²¹Ne in the d5/2–s1/2–d3/2 shell model with pairing and quadrupole forces

²¹Ne is modelled as two protons and three neutrons outside an inert ¹⁶O core, in the finite basis of the orbits 0d5/2, 1s1/2 and 0d3/2 at ε = 0, 0.9 and 5.1 MeV. They interact only through isovector pairing of time-reversed states, with G = 0.8 MeV (so that a J = 0 pair in one orbit gains (j + ½)G), and the force −0.2 MeV·(r₁r₂/b²)² P₂(cos θ₁₂) between distinct nucleons, for oscillator orbitals of length b. Bound the ground-state energy E, the lowest of 1,935 levels.

Bounds are rounded outwards (lower ones down, upper ones up). Gaps come from the printed numbers.

Diagonal elements of the interaction V, in MeV:
d5/2–d5/2, J = 0…5: −2.96, −0.37, −0.06, 0.23, 0.28, −0.20
d5/2–s1/2, J = 2, 3: 0.08, −0.40 (T = 0) and −0.08, 0.40 (T = 1)
d5/2–d3/2, J = 1…4: −0.43, 0.15, 0.22, −0.20 (T = 0) and −0.35, −0.04, 0.40, −0.08 (T = 1)
s1/2–s1/2, J = 0, 1: −0.80, 0
s1/2–d3/2, J = 1, 2: −0.40, −0.08 (T = 0) and 0.40, 0.08 (T = 1)
d3/2–d3/2, J = 0…3: −2.09, −0.10, 0.29, −0.10
Between J = 0 pairs in d5/2, s1/2, d3/2, V ≈ [−2.96, −2.08, −2.13; −2.08, −0.80, −1.70; −2.13, −1.70, −2.09].

Average over all determinants of protons (d5/2)², neutrons (d5/2)³. Pair counts times means of the unrounded V, isospin 0 then 1, are 3.5·(−0.080) + 6.5·(−0.048) for d5/2–d5/2. With Σε = 0, this centroid gives E ≤ −0.59.

H is the sum over 10 pairs of V + (ε₁ + ε₂)/4, whose lowest eigenvalues, with their (J, T), are at least −5.357 (0, 1), −0.798 (1, 0), −0.679 (3, 0) and −0.510 (2, 1). So E ≥ 10·(−5.357) ≥ −53.57. By Sasaki's bound one pair state holds at most (5 − 1)/2 = 2 pairs, so filling the multiplets gives E ≥ 6·(−5.357) + 4·(−0.798) ≥ −35.34.

Minimizing ⟨H⟩ over two-body density matrices that obey necessary conditions gives a lower bound. Coupled to good angular momentum, the matrix has 63 entries, with ⟨T²⟩ ≥ 3/4. D, Q and G require ⟨O†O⟩ ≥ 0 for O = aa, a†a† and a†a, and T1 and T2 require ⟨O†O + OO†⟩ ≥ 0 for a†a†a† and a†a†a, in blocks labelled by the rank and isospin of O. Where a row's optimum clearly violates a block not yet imposed, one is named.
conditions | blocks, largest size | E ≥ | gap | violated eigenvalue | time
D | 10, 5 | −53.57 | 528% | G(1, 0): −0.81 | 20 ms
DQ | 20, 5 | −53.57 | 528% | G(1, 0): −0.81 | 30 ms
DG | 22, 8 | −14.28 | 62% | T2(3/2, 1/2): −0.067 | 50 ms
DQG | 32, 8 | −14.28 | 62% | T2(3/2, 1/2): −0.067 | 60 ms
+T1 | 45, 22 | −14.28 | 62% | T2(3/2, 1/2): −0.067 | 0.1 s
+T2 | 60, 66 | −12.28 | 39% | – | 0.7 s
From above, Hartree–Fock (0.1 s) gives −4.71 and diagonalization (1,935 states, 50 ms) gives −9.03. So −12.28 ≤ E ≤ −9.03 MeV, with the lower bound from the +T2 row, whose own certificate isn't printed. Gaps to that upper bound are shares of 8.44 MeV, the trial state's gain below the centroid.

In the trial state, the DQG certificate's squares make up its gap of 5.25 MeV (G 74%, D 26%). Of its 12 G blocks, these matter most. Listed, from unrounded values, are the lowest eigenvalue at the DQ optimum, the MeV lost if the block is dropped, its squares' value in the trial state, and the main transitions in its leading square.
block | eigenvalue | loss | value | transitions
(1, 0) | −0.81 | 3.9 | 0.81 | 55% d3/2→d3/2, 42% d5/2→d5/2
(3, 0) | −0.78 | 1.6 | 1.18 | 51% d3/2→d5/2, 16% d5/2→d5/2, 13% s1/2→d5/2
(2, 0) | −0.78 | 0.72 | 0.35 | 63% d3/2→s1/2, 20% d3/2→d5/2, 13% s1/2→d3/2
(5, 0) | −0.76 | 0.69 | 0.82 | 100% d5/2→d5/2
(1, 1) | −0.09 | 0.16 | 0.59 | 65% d3/2→d5/2, 17% s1/2→s1/2, 11% d5/2→d5/2
(4, 0) | −0.49 | 0.045 | 0.12 | 87% d3/2→d5/2, 13% d5/2→d3/2

The orbits' occupations (uncertified), and the number of pairs in the fullest J = 0 isotriplet, with I the total spin:
optimum | d5/2 | s1/2 | d3/2 | pairs | ⟨I²⟩
DQ | 3.03 | 1.08 | 0.89 | 10.00 | −91.9
DQG | 3.59 | 1.06 | 0.35 | 2.55 | 0.0
+T1 | 3.59 | 1.06 | 0.35 | 2.55 | 0.0
+T2 | 3.89 | 0.83 | 0.28 | 2.40 | 0.2
Hartree–Fock | 4.07 | 0.85 | 0.07 | 0.73 | 16.6
diagonalization | 4.00 | 0.81 | 0.19 | 1.86 | 8.8
The +T2 optimum is still no state, as an odd number of nucleons has ⟨I²⟩ ≥ 3/4.

The lowest level of each of these spins, with the same H, has these two lower bounds and upper bound:
I | DQG | +T2 | E ≤
1/2 | −14.23 | −12.25 | −8.15
3/2 | −14.03 | −11.91 | −7.35
5/2 | −13.67 | −11.28 | −9.03
7/2 | −13.12 | −10.31 | −5.76
9/2 | −12.30 | −9.01 | −5.59
11/2 | −11.01 | −7.38 | −3.58
13/2 | −9.29 | −5.39 | −3.57
These figures can't order I = 1/2, 3/2 or 7/2 against I = 5/2. Above the I = 5/2 level, I = 9/2 lies at 0.02 to 5.69, I = 11/2 lies at 1.65 to 7.70 and I = 13/2 lies at 3.64 to 7.71 MeV.